The transverse-field Ising model on a trivalent cage of 4 quadrilaterals, 4 pentagons and 2 hexagons, at Γ = 0.5

With Pauli matrices on 16 sites, H = C − Γ Σ Xᵢ and C = Σ J ZᵢZⱼ over 24 bonds:
J = 2 on 5–6, 15–16
J = 1 on 1–2, 1–8, 3–4, 6–7, 9–10, 11–12, 12–13, 14–15
J = −1 on 1–6, 2–3, 2–16, 3–14, 4–5, 4–13, 5–11, 7–8, 7–10, 8–9, 9–16, 10–11, 12–15, 13–14
Bound the lowest energy E₀.

Bounds are rounded outwards (lower ones down, upper ones up), and the values g(b) are rounded down before they are summed. Errors come from the printed bounds.

C is least, −22, in 2 configurations, such as {1,6,12,15} down, which frustrates 3–4, 9–10. So −22 − 16×0.5 = −30 ≤ E₀ ≤ −22. Give each site half of its bonds' energy, of size at most ½Σ|J|. Xᵢ anticommutes with that, so E₀ ≥ −12×√(0.5² + 1.5²) − 4×√(0.5² + 2²) ≥ −27.220. That ignores frustration. Sharing out only 0.5C, and bounding the rest by C's minimum, E₀ ≥ −0.5×22 − 12×√(0.5² + 0.75²) − 4×√(0.5² + 1²) ≥ −26.289.

No off-diagonal element is positive, so E₀ ≥ min Hψ/ψ over configurations, for any ψ > 0 (Barta). Take ψ = r^(C/2) with r = 0.553. If flipping site i raises C by 2bᵢ, then Hψ/ψ = Σ g(bᵢ) with g(b) = −b/2 − 0.5×0.553ᵇ, which is at least −2.047 at b = 4, −1.585 at 3, −1.153 at 2, −0.777 at 1, −0.5 at 0, −0.405 at −1, −0.636 at −2, −1.457 at −3, −3.347 at −4. The worst configuration at 9 of the 21 values of C:
C | configurations | down spins of the worst | Hψ/ψ
−22 | 2 | {1,6,12,15} | 4g(4) + 8g(3) + 4g(1) ≥ −23.976
−20 | 8 | {1,3,6,12,15} | 4g(4) + 7g(3) + 4g(1) + g(−1) ≥ −22.796
−18 | 28 | {1,3,6,10,12,15} | 4g(4) + 6g(3) + 4g(1) + 2g(−1) ≥ −21.616
−8 | 3308 | {1,2,3,6,9,12} | 2g(4) + 5g(3) + 4g(1) + 3g(−1) + 2g(−4) ≥ −23.036
−2 | 8936 | {1,2,3,6,9,12,13} | 2g(4) + 3g(3) + 4g(1) + 3g(−1) + 2g(−3) + 2g(−4) ≥ −22.78
6 | 5280 | {2,3,5,7,9…13} | g(4) + g(2) + 6g(1) + g(−1) + 5g(−3) + 2g(−4) ≥ −22.246
8 | 3396 | {2,3,5,6,7,9,12} | g(3) + 6g(1) + 3g(−1) + 2g(−3) + 4g(−4) ≥ −23.764
14 | 380 | {2,3,5,6,7,9,12,13} | 4g(1) + 4g(−1) + 4g(−3) + 4g(−4) ≥ −23.944
18 | 16 | {2,5,6,7,9,10,12,13} | 8g(−1) + 4g(−3) + 4g(−4) ≥ −22.456
The other 12 values of C give at least −23.584, so Barta's bound is E₀ ≥ −23.976.

The eigenvector certifies −22.93890 ≤ E₀ ≤ −22.93889. It has mean X ≈ 0.23, and weight ≈ 0.74 on the 2 minima of C. Optimized Barta and Rayleigh bounds, with sizes counted after symmetry, and errors from that upper end relative to the 0.93889 that it gains below −22:
  log ψ ∝ C (1 parameter, 0.1 s): −23.969 (110%) and −22.510 (46%)
  a weight per bond (12 parameters, 0.3 s): −23.375 (46%) and −22.722 (23%)
  + ZᵢZⱼ at distance 2 (32 parameters, 0.9 s): −23.005 (7.0%) and −22.904 (3.7%)
  + all ZᵢZⱼ (64 parameters, 1 s): −22.980 (4.4%) and −22.926 (1.4%)
  + any function of each bᵢ (72 parameters, 7 s): −22.9473 (0.90%) and −22.9350 (0.41%)
Minimizing ⟨H⟩ subject only to ⟨O†O⟩ ≥ 0 needs no enumeration. It gives −23.616 (72%; 200 moments) with O spanned by 1 and single Paulis and −23.222 (30%; 486 moments, 0.1 s) with bond ZZ too.

The two simple lower bounds at other fields, each retuned, with wC shared out among the sites and the rest bounded by C's minimum:
Γ | w | anticommutation ≥ | r | Barta ≥ | E₀ ≤
0.25 | 0.25 | −24.15 | 0.46 | −22.70 | −22.23
1 | 1 | −30.58 | 0.67 | −27.90 | −25.61
3 | 1 | −54.68 | 0.8487 | −53.09 | −50.57
10 | 1 | −162.14 | 0.951 | −161.57 | −160.75